Moment hierarchy for the transverse-field Ising ferromagnet on the doubled tungsten carbide net, J = (−1, −1), h = 5

Spins 1/2 with Pauli matrices X, Y, Z sit on the infinite doubled tungsten carbide net (two copies, or layers, joined site by site). Its 3D cell has four sites (A1 to A4), and A3(−1,0,0) is A3 shifted by (−1,0,0) cells. Each cell's 14 bonds form two symmetry classes:
class 1, J₁ = −1: A1–A3, A1–A3(−1,0,0), A1–A3(0,1,0), A1–A3(0,0,1), A1–A3(−1,0,1), A1–A3(0,1,1), A2–A4, A2–A4(−1,0,0), A2–A4(0,1,0), A2–A4(0,0,1), A2–A4(−1,0,1), A2–A4(0,1,1) (in a layer, making separate nets)
class 2, J₂ = −1: A1–A2, A3–A4 (rungs, making dimers)
H = Σ J ZᵢZⱼ − h Σ Xᵢ counts each bond once, with h = 5. Bound the ground-state energy per site, e.

Bounds and proved ranges are rounded outwards (lower ends down, upper ends up). Gaps and percentages come from the printed numbers.

Let z₁, z₂ be the means of ⟨ZZ⟩ over each class and x that of ⟨X⟩ over the sites. Then e = −3z₁ − 0.5 z₂ − 5x. Squares give a first bound. Products are symmetrized, so that anticommuting strings cancel, and a string outside H is bounded by ±1.
Call A1 site 0 and A3, A3(−1,0,0), A3(0,1,0), A3(0,0,1), A3(−1,0,1), A3(0,1,1), A2 sites 1 to 7, with T₁ = Z₀Z₁+Z₀Z₂+Z₀Z₃+Z₀Z₄+Z₀Z₅+Z₀Z₆, T₂ = Z₀Z₇ and T₃ = X₀. For V = −1.2 + 0.1 T₁ + 0.1 T₂ + T₃,
  0 ≤ V² = 1.44 − 0.24 T₁ − 0.24 T₂ − 2.4 T₃ + 0.01 T₁² + 0.02 T₁T₂ + 0.2 T₁T₃ + 0.01 T₂² + 0.2 T₂T₃ + T₃².
On average T₁ = 6z₁, T₂ = z₂, T₃ = x, T₁² ≤ 36, T₁T₂ ≤ 6, T₁T₃ = 0, T₂² = 1, T₂T₃ = 0 and T₃² = 1, so −1.44 z₁ − 0.24 z₂ − 2.4 x ≥ −2.93.
Multiplying by 25/12 gives e ≥ −6.1042.

Any state bounds e from above. These repeat a unit along the given cell vectors, perhaps with commuting or disjoint gates on top, so that interval arithmetic can evaluate them on the infinite lattice.
optimized unit | repeated by | e ≤
four unentangled spins | (1,0,0) (0,1,0) (0,0,1) | −5.2857
four spins with 14 commuting gates exp(−iθSᶻSᶻ), one a bond, in local axes | (1,0,0) (0,1,0) (0,0,1) | −5.3243
one 16-site cluster | (2,2,0) (1,0,1) (0,1,1) | −5.3060
one 16-site cluster joined by four 4-site gates | (1,2,0) (1,0,1) (1,0,−1) | −5.3184

The matrix ⟨P†Q⟩ over any list of operators is positive semidefinite in every state. A ground state averaged over symmetries keeps its energy, so entries can be equated under translations and 48 point operations, and many vanish or coincide by spin symmetries and time reversal. Optimizing over the remaining entries, or moments, is a semidefinite program, whose dual certificate is verified in interval arithmetic. The list is centred on A1, with 1 included, and reach is the sum of an operator's sites' distances from the centre, in bonds. For example, with A1, A3, A2, A3(−1,0,0) as sites 0 to 3, the matrix's real part includes
P \ Q | Z₀ | Z₁ | Z₂ | Z₃ | iY₀
Z₀ | 1 | z₁ | z₂ | z₁ | x
Z₁ | z₁ | 1 | ⟨Z₁Z₂⟩ | ⟨Z₁Z₃⟩ | 0
Z₂ | z₂ | ⟨Z₁Z₂⟩ | 1 | ⟨Z₁Z₂⟩ | 0
Z₃ | z₁ | ⟨Z₁Z₃⟩ | ⟨Z₁Z₂⟩ | 1 | 0
iY₀ | x | 0 | 0 | 0 | 1

rung | operators added (how many) | moments | e ≥ | relative gap to −5.3243 | uncertified z₁, z₂, x | seconds
1 | X, Y, Z to reach 1 (24); H's own bond strings to reach 1 (7) | 24 | −5.5026 | 3.3% | 0.46, 0.46, 0.78 | <0.1
2 | X, Y, Z to reach 3 (288); H's own bond strings to reach 3 (49) | 374 | −5.3700 | 0.86% | 0.47, 0.47, 0.75 | 0.8
3 | other Pauli strings on bonds to reach 1 (56) | 695 | −5.3461 | 0.41% | 0.45, 0.45, 0.75 | 1
4 | H's own bond strings to reach 5 (189); other Pauli strings on bonds to reach 3 (392) | 2454 | −5.3384 | 0.26% | 0.45, 0.45, 0.76 | 20

Starting from rung 3's −5.3461, each group of operators is either dropped or extended by one shell, and the extensions' gains were used to choose rung 4:
operators | e ≥ if dropped | next reach (how many) | moments | e ≥ if extended
X, Y, Z | −5.4651 | 4 (636) | 1324 | −5.3422
H's own bond strings | −5.3461 | 5 (189) | 1100 | −5.3461
other Pauli strings on bonds | −5.3700 | 3 (392) | 1923 | −5.3384
Dropping X, Y, Z costs most, 0.119 or 546% of that rung's gap. Of the extensions that were run, that of other Pauli strings on bonds gains most, 0.0077 or 35% of that rung's gap.

Rung 4 raises the −6.1042 worked out above to −5.3384, with a separate certificate that isn't printed. So −5.3384 ≤ e ≤ −5.3243, which is 0.0386 to 0.0527 below the unentangled state's −5.2857. Quantum Monte Carlo on 864 sites at temperature 1/10 gives an uncertified −5.3255 ± 0.0015. Minimizing and maximizing a mean under rung 3 and e ≤ −5.3243 bounds it too.
symmetry-averaged mean | rung 4, uncertified | best trial state | proved range
z₁ | 0.446 | 0.456 | 0.324 to 0.564
z₂ | 0.447 | 0.456 | 0.310 to 0.572
x | 0.755 | 0.746 | 0.670 to 0.838
ZZ on A1–A1(1,0,0) (2 steps) | 0.420 | not run | 0.279 to 0.548
ZZ on A1–A1(0,0,1) (2 steps) | 0.423 | not run | 0.280 to 0.555
ZZ on A1–A3(1,1,0) (3 steps) | 0.415 | not run | 0.266 to 0.544
ZZ on A1–A2(1,0,0) (3 steps) | 0.416 | not run | not run
ZZ on A1–A4(1,1,0) (4 steps) | 0.416 | not run | not run

At other values of h, rung 3 and a state with commuting gates, its repeating unit and angles chosen afresh for each row, give these bounds, beside the rung's uncertified means:
h | e ≥ | e ≤ | relative gap | z₁ | z₂ | x | ZZ on A1–A1(1,0,0)
2 | −3.7886 | −3.7866 | 0.053% | 0.92 | 0.92 | 0.29 | 0.92
3 | −4.1539 | −4.1477 | 0.15% | 0.81 | 0.81 | 0.44 | 0.80
4 | −4.6717 | −4.6585 | 0.28% | 0.65 | 0.65 | 0.60 | 0.64
6 | −6.1799 | −6.1532 | 0.43% | 0.20 | 0.20 | 0.91 | 0.15
7 | −7.1352 | −7.1221 | 0.18% | 0.09 | 0.09 | 0.97 | 0.03
9 | −9.1009 | −9.0958 | 0.056% | 0.06 | 0.06 | 0.99 | 0.01